Bounds on the spin states of a dimer of face-sharing t₂g ions with five electrons

The cluster has six orbitals and five electrons, with model parameters in eV:
- ion A: orbitals a, e and e′ at ε = 0, with a raised by 0.3; U = 4, J = 0.8
- ion B: orbitals a, e and e′ at ε = −2, with a raised by 0.3; U = 4, J = 0.8
Each atom has Σ εᵢnᵢ + U Σ nᵢ↑nᵢ↓, plus Kanamori's (U − 5J/2)nᵢnⱼ − 2J Sᵢ·Sⱼ + J(c†ᵢ↑c†ᵢ↓cⱼ↓cⱼ↑ + h.c.) for each pair of its orbitals. The hopping −t Σσ (c†ᵢσ cⱼσ + h.c.) has t = 0.8 for A(a)–B(a); t = −0.2 for A(e)–B(e) and A(e′)–B(e′).

E(S) is this finite model's lowest energy with total spin S, measured from 0.7 eV, the rounded minimum without hopping. Which spin is lowest, and how much of the Hilbert space does a proof need?

Bounds are rounded outwards (lower ones down, upper ones up, after a tiny safety margin that can shift even round values). Unless stated otherwise, differences and percentages come from the printed numbers, and those marked ≤ are rounded up.

Write n(s) for an atom with n electrons and spin s. The atomic multiplets used below are
- A: 1(1/2) at 0; 2(1) at 1.6 and 1.9; 2(0) at 3.2 and 3.5; 3(3/2) at 5.1; 3(1/2) at 7.446, 7.5 and 9.154
- B: 2(1) at −2.4 and −2.1; 2(0) at −0.8; 3(3/2) at −0.9; 3(1/2) at 1.446, 1.5 and 3.154; 4(1) at 5.9

Sort the states of spin S into classes by the multiplet on each atom. If a state's parts have lengths xₖ, then ⟨H⟩ ≥ Σ fₖxₖ² − 2Σ τₖₗxₖxₗ, where fₖ is class k's atomic energy and τₖₗ, for l < k, is the norm of the hopping between two classes. So this comparison matrix's lowest eigenvalue bounds E(S) from below. H also conserves the parity of the electron count in each of {A(a), B(a)}, {A(e), B(e)} and {A(e′), B(e′)}, so each parity sector can have its own matrix, and E(S) is at least the least of their bounds. Numerically a lowest state lies in (odd, even, even) for S = 1/2, 3/2 and 5/2. There the matrix has 36 classes for S = 1/2, 12 classes for S = 3/2 and two classes for S = 5/2, of which the table lists the main ones.

class | A B | f | τ to earlier rows, S = 1/2 | τ to earlier rows, S = 3/2 | τ to earlier rows, S = 5/2 | x² at the bound, S = 5/2 | true weight
1 | 2(1) 3(3/2) | 0 | – | – | – | 0.890 | 0.890
2 | 2(0) 3(3/2) | 1.6 | no such state | – | no such state | – | –
3 | 3(3/2) 2(1) | 2 | 0.267 to 1 | 0.533 to 1 | 0.800 to 1 | 0.110 | 0.110
4 | 2(1) 3(1/2) | 2.4 | 0.754 to 3 | 0.596 to 3 | no such state | – | –
5 | 2(1) 3(1/2) | 2.646 | 0.268 to 3 | 0.212 to 3 | no such state | – | –
6 | 3(3/2) 2(0) | 3.6 | no such state | 0.800 to 4, 0.164 to 5 | no such state | – | –
7 | 2(0) 3(1/2) | 4 | – | no such state | no such state | – | –
8 | 2(0) 3(1/2) | 4.246 | – | no such state | no such state | – | –
9 | 2(1) 3(1/2) | 4.354 | 0.186 to 3 | 0.147 to 3, 0.114 to 6 | no such state | – | –
10 | 3(1/2) 2(1) | 4.4 | 0.754 to 1, 0.267 to 4, 0.0822 to 5, 0.800 to 7, 0.247 to 8, 0.0570 to 9 | 0.596 to 1, 0.800 to 2, 0.533 to 4, 0.164 to 5, 0.114 to 9 | no such state | – | –
11 | 3(1/2) 2(1) | 4.646 | 0.268 to 1, 0.0822 to 4, 0.130 to 5, 0.201 to 7, 0.225 to 8, 0.187 to 9 | 0.212 to 1, 0.164 to 2, 0.164 to 4, 0.260 to 5, 0.375 to 9 | no such state | – | –
12 | 1(1/2) 4(1) | 5.2 | 0.327 to 1, 0.100 to 4, 0.329 to 5, 0.245 to 7, 0.569 to 8, 0.228 to 9 | 0.258 to 1, 0.200 to 2, 0.200 to 4, 0.658 to 5, 0.456 to 9 | no such state | – | –
13 | 3(1/2) 2(0) | 6 | 0.800 to 4, 0.201 to 5, 0.800 to 7, 0.142 to 8, 0.140 to 9 | no such state | no such state | – | –
14 | 3(1/2) 2(1) | 6.354 | 0.186 to 1, 0.0570 to 4, 0.187 to 5, 0.140 to 7, 0.324 to 8, 0.270 to 9 | 0.147 to 1, 0.114 to 2, 0.114 to 4, 0.375 to 5, 0.540 to 9 | no such state | – | –

With their entries unrounded, the whole matrices' lowest eigenvalues are at least −0.2239, −0.2716 and −0.2807. Next, keep all states below a cut in f. Alone they give an upper bound. Keeping their coupling to the rest, whose own block is replaced by floors from its comparison matrix, gives a lower bound. For S = 5/2 the cuts keep 3, 6, 6, 6 and 6 of 6 states. The last row is a verified diagonalization, and the others took 0.7 s in all.

method | E(1/2) | E(3/2) | E(5/2)
classes by charge alone | ≥ −0.977 | ≥ −0.791 | ≥ −0.281
classes by multiplet | ≥ −0.225 | ≥ −0.273 | ≥ −0.281
classes by multiplet and parity | ≥ −0.224 | ≥ −0.272 | ≥ −0.281
cut at 1 eV | [−0.224, 0.001] | [−0.272, 0.001] | [−0.281, 0.001]
cut at 3 eV | [−0.224, −0.039] | [−0.239, −0.143] | [−0.281, −0.280]
cut at 6 eV | [−0.205, −0.195] | [−0.238, −0.232] | [−0.281, −0.280]
cut at 10 eV | [−0.203, −0.201] | [−0.238, −0.235] | [−0.281, −0.280]
cut at 16 eV | [−0.203, −0.202] | [−0.238, −0.237] | [−0.281, −0.280]
all states | [−0.2024, −0.2023] | [−0.2372, −0.2371] | [−0.2807, −0.2806]

For S = 5/2 the multiplet bound in the sector shown is tight to 10⁻⁶ eV before rounding. The ground state is a sextet, and the quartet is 43.4 to 43.6 meV higher. Given its upper bound, the rows down to classes by multiplet already exclude the other spins shown. Successive intervals from S = 1/2 are in the ratio 1 : 1.25, where a Heisenberg coupling gives 1 : 5/3 and pure double exchange gives equal ones.

With every hopping scaled, the bound by multiplet and parity and a numerical eigenvector give these brackets.

factor | E(1/2) | E(3/2) | E(5/2) | width/|E(5/2)|
0.25 | [−0.01296, −0.01287] | [−0.01566, −0.01550] | [−0.01981, −0.01980] | ≤0.06%
0.5 | [−0.0526, −0.0513] | [−0.0638, −0.0614] | [−0.07704, −0.07703] | ≤0.02%
1.5 | [−0.582, −0.494] | [−0.657, −0.506] | [−0.56205, −0.56204] | ≤0.01%
2 | [−1.362, −1.070] | [−1.218, −0.847] | [−0.88680, −0.88679] | ≤0.01%